Two unequal rooms joined by two doors

The hard box 0 < x < 12, 0 < y < 7 has a thin hard wall at x = 9, open for 0 < y < 3 and 4 < y < 6. Bound the lowest levels of the continuum −∇².

Bounds, including those on the lowest level's shift, are rounded outwards (lower ones down, upper ones up). Gaps, percentages and the shift come from the printed numbers.

Without the wall, the first levels are 193π²/7056 = 0.2700 and 85π²/1764 = 0.4756. With the doors shut, the first is 130π²/3969 = 0.323267. At energy E, the mode sin qy with q = mπ/7 has κ = √(q² − E), and with unit value at the wall and zero at both ends, its slope drops there by D = κ(coth 9κ + coth 3κ).

Weinstein's method lowers the levels by relaxing ψ = 0 on the wall to the single condition ∫gψ dy = 0. Take g = 12 on (3, 3.25), 6 on (3.25, 3.75), 11 on (3.75, 4), 7 on (6, 6.25) and 1 on (6.25, 7), so that G = ∫g sin qy dy = [12 cos(3q) − 6 cos(13q/4) + 5 cos(15q/4) − 11 cos(4q) + 7 cos(6q) − 6 cos(25q/4) − cos(7q)]/q. At E = 0.312:

m | κ | D | G | G²/D ≤
1 | 0.332535i | −2.004 | 9.454 | −44.59
2 | 0.7026 | 1.426 | −1.396 | 1.37
3 | 1.225 | 2.452 | −5.996 | 14.67
4 | 1.706 | 3.412 | −2.323 | 1.59
5 | 2.1734 | 4.347 | 8.718 | 17.49
6 | 2.634 | 5.268 | −1.539 | 0.45
7 | 3.0915 | 6.183 | −3.649 | 2.16
8 | 3.5467 | 7.093 | −0.765 | 0.09
9 | 4.0004 | 8.001 | 2.676 | 0.90
10 | 4.453 | 8.906 | 0.969 | 0.11

The later terms add at most 5.12, for a total of at most −0.64. A negative total means that the constraint removes the one level below E, so λ₁ ≥ 0.312. From above, let ψ solve −∇²ψ = Eψ in each room. Across the doors it is piecewise linear, with 0 at the ends and 6 at 1.5, 6 at 2.5, 5 at 4.5, 5 at 5 and 4 at 5.5. Its transform is F = [4 sin(3q/2) + 12 sin(5q/2) − 12 sin(3q) − 10 sin(4q) + 10 sin(9q/2) + 2 sin(5q) + 6 sin(11q/2) − 8 sin(6q)]/q². At E = 0.314:

m | κ | D | F | F²D ≤
1 | 0.33553i | −2.528 | 13.4067 | −454.3
2 | 0.7012 | 1.424 | 3.787 | 20.5
3 | 1.224 | 2.450 | 7.934 | 154.3
4 | 1.7055 | 3.411 | 2.300 | 18.1
5 | 2.173 | 4.346 | −6.691 | 194.6
6 | 2.634 | 5.268 | 0.761 | 3.1
7 | 3.091 | 6.182 | 1.216 | 9.2
8 | 3.5464 | 7.093 | −0.051 | 0.1
9 | 4.000 | 8.000 | 0.111 | 0.1
10 | 4.453 | 8.906 | −0.648 | 3.8

The later terms add at most 49.0, for a total of at most −1.5. This has the sign of ∫|∇ψ|² − Eψ², so λ₁ ≤ 0.314. With several functions of each kind the sums become matrices, whose negative eigenvalues count the levels. The first row below starts afresh, with a constant g on each piece of wall and a single hat function in each door, and later rows subdivide these, most finely near the wall's tips.

functions g, ψ | λ₁ | λ₂ | λ₃ | λ₄ | λ₁'s gap/shift | time
2, 2 | 0.3113 to 0.3163 | 0.626 to 0.654 | 0.886 to 0.907 | 0.970 to 1.046 | 47% | 0.1 s
7, 8 | 0.3121 to 0.3134 | 0.6309 to 0.6377 | 0.8955 to 0.8994 | 0.981 to 0.998 | 12% | 0.1 s
14, 16 | 0.31255 to 0.31286 | 0.6331 to 0.6349 | 0.8966 to 0.8976 | 0.9861 to 0.9903 | 2.9% | 0.2 s
31, 34 | 0.312683 to 0.312709 | 0.6338 to 0.6341 | 0.8969 to 0.8971 | 0.9877 to 0.9882 | 0.25% | 0.4 s

The shift of λ₁ from the shut room is 0.01055 to 0.01059, and the table divides by the first. That is 20% of what removing the wall would give, with 71% of it open.